H at 1 bohr from a hard wall, in a magnetic field of 2: a lower bound from the local energy, built term by term

An electron moves at distance r from a nucleus of charge 1 fixed at the origin. A magnetic field of strength 2 is parallel to z. In the symmetric gauge, and with spin left out, it adds 2²/8 times the squared distance from the axis. A hard wall confines it to z ≥ −1. E is the lowest level with angular momentum 0 about the z axis. In atomic units
  H = −∇²/2 + V, with V = (r² − z²)/2 − 1/r.
A large variational calculation gives E ≈ 0.18977 (computed). The task is to prove a lower bound without a basis set.

The configurations are |z| ≤ r with z ≥ −1. The lowest state is unique and has no nodes, so it is a function of r and z. With Δ = ∇²,
  |∇r|² = 1, |∇z|² = 1, ∇r·∇z = z/r, Δr = 2/r, Δz = 0.

The local energy of φ = exp(−S) is
  W = Hφ/φ = V + ΔS/2 − |∇S|²/2.
For any state ψ of this form, integration by parts gives ⟨ψ|H − W|ψ⟩ = ∫|∇ψ − ψ∇φ/φ|²/2 ≥ 0, so E ≥ inf W (Barta's inequality). Here S must be finite inside the region. It may have cusps, but no kink across a surface, which would add a delta function to W. W is concave in the coefficients of S, so optimizing them is a convex problem with one constraint for each configuration, and only a few constraints are active. Adding a multiple of f to S changes W at the rate Δf/2 − ∇S·∇f. It can raise the best bound by at most its coefficient times the sum of these rates, weighted by the active constraints' Lagrange multipliers. Limits are for ε → 0⁺. Where W diverges, the constraint is that its leading coefficient is not negative, and the rates are those of that coefficient. The rates use the printed coefficients. Multipliers and optimized values are only computed. The multipliers add up to 1, apart from those where W diverges, and negligible ones are left out. “Proved” means that W ≥ the bound, with its denominators cleared, was verified rigorously for all configurations by Bernstein subdivision. Proved bounds are rounded down, and the gaps and their percentages come from the bounds and E as printed.

Start with S = αr + βz + γ ln(1 + z), for which
  W = (α − 1)/r + (r² − z²)/2 − α²/2 − γ/(2(1 + z)²) − (β + γ/(1 + z))²/2 − αz(β + γ/(1 + z))/r.
With γ = 0, β = 0 and α = 1, E ≥ −0.5 is proved, which leaves a gap of 0.69 to the computed E.
At the optimum, the active constraints are:
  (1) r = 1/ε, z = 1/ε (far away, along +z): W → −α²/2 − αβ − β²/2, multiplier 0.5
  (2) r = 0.5, z = −0.5 (along −z): W = −α²/2 + αβ + 2αγ − β²/2 − 2βγ − 2γ² + 2α − 2γ − 2, multiplier 0.5
Constraint (2) lies on r = −z, where
  W = (1 − α)/z − γ/(2(1 + z)²) − (α − β − γ/(1 + z))²/2.

Each new term comes from a scan of simple ones, with constants sized from the variational wave function. Every candidate in turn is added, with all the coefficients roughly optimized, and one is picked by how much of the gap it closes, with a penalty for a long Δf. The other candidates shown are sampled afterwards, favouring those that gain, but leaving out any that beat it or nearly tie. Pairs of the candidates shown are tried too, though some may be skipped. A pair is kept only if it looks clearly better than those tried that include the term picked and have no tiny coefficient. The search also tries dropping a term that it added earlier, or changing any constant in it. These tries are reported only when they are adopted.

Round 1. About 55 candidates are tried for a term δf, including these:
  f = z³/r², Δf = 6z/r² − 10z³/r⁴.
  f = r² − z², Δf = 4.
  f = z³/(3 + r)², Δf = 6z/(3 + r)² − 16z³/(r(3 + r)³) + 6z³/(3 + r)⁴.
  f = r², Δf = 6. It makes ε²W → −2δ² at r = 1/ε, z = 1/ε, so δ = 0.
  f = 1/(2 + r + z), Δf = −2/(r(2 + r + z)²) + 4/(2 + r + z)³ + 4z/(r(2 + r + z)³).
With all the coefficients optimized again:
  f | rates at (1), (2) | weighted sum | best δ | bound
  z³/r² | −1, 5 | 2 | 0.022 | −0.48
  r² − z² | 2, 2 | 2 | 0.31 | −0.02
  z³/(3 + r)² | −1, −0.023 | −0.51 | −1.7 | −0.37
  1/(2 + r + z) | 0, −0.5 | −0.25 | −1.8 | −0.33
Keep r² − z², so that S = αr + βz + γ ln(1 + z) + δ(r² − z²).
With δ = 0.3, γ = −0.38, β = 0.12 and α = 1, E ≥ −0.03 is proved, which leaves a gap of 0.22.
At the optimum, the active constraints are:
  (1) r = 1.03, z = 0.03 (at 88° to +z): multiplier 0.58
  (2) r = 1/ε, z = 1/ε (far away, along +z): W → −α²/2 − αβ − β²/2 + 2δ, multiplier 0.29
  (3) r = 0.33, z = −0.33 (along −z): multiplier 0.13
  (4) r = ε, z = −ε (at the origin, along −z): εW → α − 1, multiplier 0.53

Round 2. About 50 candidates are tried for a term ηf, including these:
  f = z²/r, Δf = 2/r − 4z²/r³.
  f = z²/(3 + r), Δf = 2/(3 + r) − 6z²/(r(3 + r)²) + 2z²/(3 + r)³.
  f = z(r² − z²)/(0.3 + r)², Δf = 4z/(0.3 + r)² − 16rz/(0.3 + r)³ + 16z³/(r(0.3 + r)³) + 6r²z/(0.3 + r)⁴ − 6z³/(0.3 + r)⁴.
  f = 1/(2 + r + z).
  f = 1/(0.5 + r + z), Δf = −2/(r(0.5 + r + z)²) + 4/(0.5 + r + z)³ + 4z/(r(0.5 + r + z)³).
  f = r². It makes ε²W → −2η² at r = 1/ε, z = 1/ε, so η = 0.
With all the coefficients optimized again:
  f | rates at (1), (2), (3), (4) | weighted sum | best η | bound
  z²/r | 0.98, −1.1, −4.5, −1 | −0.87 | no gain (meaning under about 1% of what is left to gain)
  z²/(3 + r) | 0.25, −1.1, −0.059, 0 | −0.18 | −0.62 | 0.037
  z(r² − z²)/(0.3 + r)² | 0.078, 0, −1.7, 0 | −0.18 | no gain
  1/(2 + r + z) | 0.12, 0, −0.76, −0.25 | −0.16 | −1.0 | 0.089
  1/(0.5 + r + z) | 0.71, 0, −12, −4 | −3.3 | −0.064 | 0.042
Keep 1/(2 + r + z), so that S = αr + βz + γ ln(1 + z) + δ(r² − z²) + η/(2 + r + z).
With η = −1, δ = 0.36, γ = −0.88, β = 0.365 and α = 0.76, E ≥ 0.084 is proved, which leaves a gap of 0.11.
At the optimum, the active constraints are:
  (1) r = 0.91, z = 0.24 (at 75° to +z): multiplier 0.77
  (2) r = 1/ε, z = 1/ε (far away, along +z): W → −α²/2 − αβ − β²/2 + 2δ, multiplier 0.12
  (3) r = 0.11, z = 0.11 (along +z): multiplier 0.06
  (4) r = 0.72, z = −0.72 (along −z): multiplier 0.05
Constraint (3) lies on r = z, where
  W = (α − 1)/z + 2δ − γ/(2(1 + z)²) − η/(z(2 + 2z)²) + 4η/(2 + 2z)³ − (α + β + γ/(1 + z) − 2η/(2 + 2z)²)²/2.

Round 3. About 50 candidates are tried for a term ζf, including these:
  f = z/(0.3 + r), Δf = 2z/(0.3 + r)³ − 4z/(r(0.3 + r)²).
  f = (r² − z²)/(3 + r), Δf = 4/(3 + r) − 6r/(3 + r)² + 6z²/(r(3 + r)²) + 2r²/(3 + r)³ − 2z²/(3 + r)³.
  f = (r² − z²)/(0.3 + r), Δf = 4/(0.3 + r) − 6r/(0.3 + r)² + 6z²/(r(0.3 + r)²) + 2r²/(0.3 + r)³ − 2z²/(0.3 + r)³.
  f = r²/(1 + r), Δf = 6/(1 + r) − 6r/(1 + r)² + 2r²/(1 + r)³.
  f = r². It makes ε²W → −2ζ² at r = 1/ε, z = 1/ε, so ζ = 0.
With all the coefficients optimized again:
  f | rates at (1), (2), (3), (4) | weighted sum | best ζ | bound
  z/(0.3 + r) | 0.020, 0, −12, 2.3 | −0.59 | −0.016 | 0.095
  (r² − z²)/(3 + r) | −0.23, 0, 0.64, 0.54 | −0.11 | −0.57 | 0.126
  (r² − z²)/(0.3 + r) | −1.0, 0, 4.9, 2.0 | −0.38 | −0.041 | 0.098
  r²/(1 + r) | −0.079, −1.1, 2.3, −1.2 | −0.11 | −0.25 | 0.105
Keep (r² − z²)/(3 + r), so that S = αr + βz + γ ln(1 + z) + δ(r² − z²) + η/(2 + r + z) + ζ(r² − z²)/(3 + r).
With ζ = −0.6, η = −0.8, δ = 0.47, γ = −0.8, β = 0.37 and α = 0.832, E ≥ 0.125 is proved, which leaves a gap of 0.065.
At the optimum, the active constraints are:
  (1) r = 1.16, z = 0.56 (at 61° to +z): multiplier 0.67
  (2) r = 0.26, z = 0.26 (along +z): multiplier 0.17
  (3) r = 0.58, z = −0.58 (along −z): multiplier 0.16

Round 4. About 50 candidates are tried for a term κf, including these:
  f = z³/(0.3 + r)³, Δf = 6z/(0.3 + r)³ − 24z³/(r(0.3 + r)⁴) + 12z³/(0.3 + r)⁵.
  f = ln(0.5 + r − z), Δf = 4/(r(1 + 2r − 2z)²).
  f = z³/(1 + r)³, Δf = 6z/(1 + r)³ − 24z³/(r(1 + r)⁴) + 12z³/(1 + r)⁵.
  f = r²/(3 + r), Δf = 6/(3 + r) − 6r/(3 + r)² + 2r²/(3 + r)³.
  f = r². It makes ε²W → −2κ² at r = 1/ε, z = 1/ε, so κ = 0.
  f = ln(0.2 + z²), Δf = 2/(0.2 + z²) − 4z²/(0.2 + z²)².
  f = z², Δf = 2. It makes ε²W → −2κ² at r = 1/ε, z = 1/ε, so κ = 0.
With all the coefficients optimized again:
  f | rates at (1), (2), (3) | weighted sum | best κ | bound
  z³/(0.3 + r)³ | 0.36, −2.4, 3.2 | 0.35 | 0.024 | 0.132
  ln(0.5 + r − z) | −0.65, 7.7, −2.5 | 0.47 | 0.0078 | 0.127
  z³/(1 + r)³ | 0.11, 0.035, 0.47 | 0.15 | 0.22 | 0.151
  r²/(3 + r) | −0.164, 0.723, 0.00480 | 0.014 | 0.10 | 0.127
  ln(0.2 + z²) | −1.2, 0.26, −5.6 | −1.7 | −0.0073 | 0.135
Keep z³/(1 + r)³, so that S = αr + βz + γ ln(1 + z) + δ(r² − z²) + η/(2 + r + z) + ζ(r² − z²)/(3 + r) + κz³/(1 + r)³.
With κ = 0.2, ζ = −0.4, η = −0.86, δ = 0.44, γ = −0.87, β = 0.385 and α = 0.8, E ≥ 0.148 is proved, which leaves a gap of 0.042.

In all, S = 0.8r + 0.385z − 0.87 ln(1 + z) + 0.44(r² − z²) − 0.86/(2 + r + z) − 0.4(r² − z²)/(3 + r) + 0.2z³/(1 + r)³
gives E ≥ 0.148. The gap is 6.1% of the first one. Optimized, all the terms give 0.151, and leaving out one that was added earlier would give:
  without r² − z²: −0.19
  without 1/(2 + r + z): 0.027
  without (r² − z²)/(3 + r): 0.121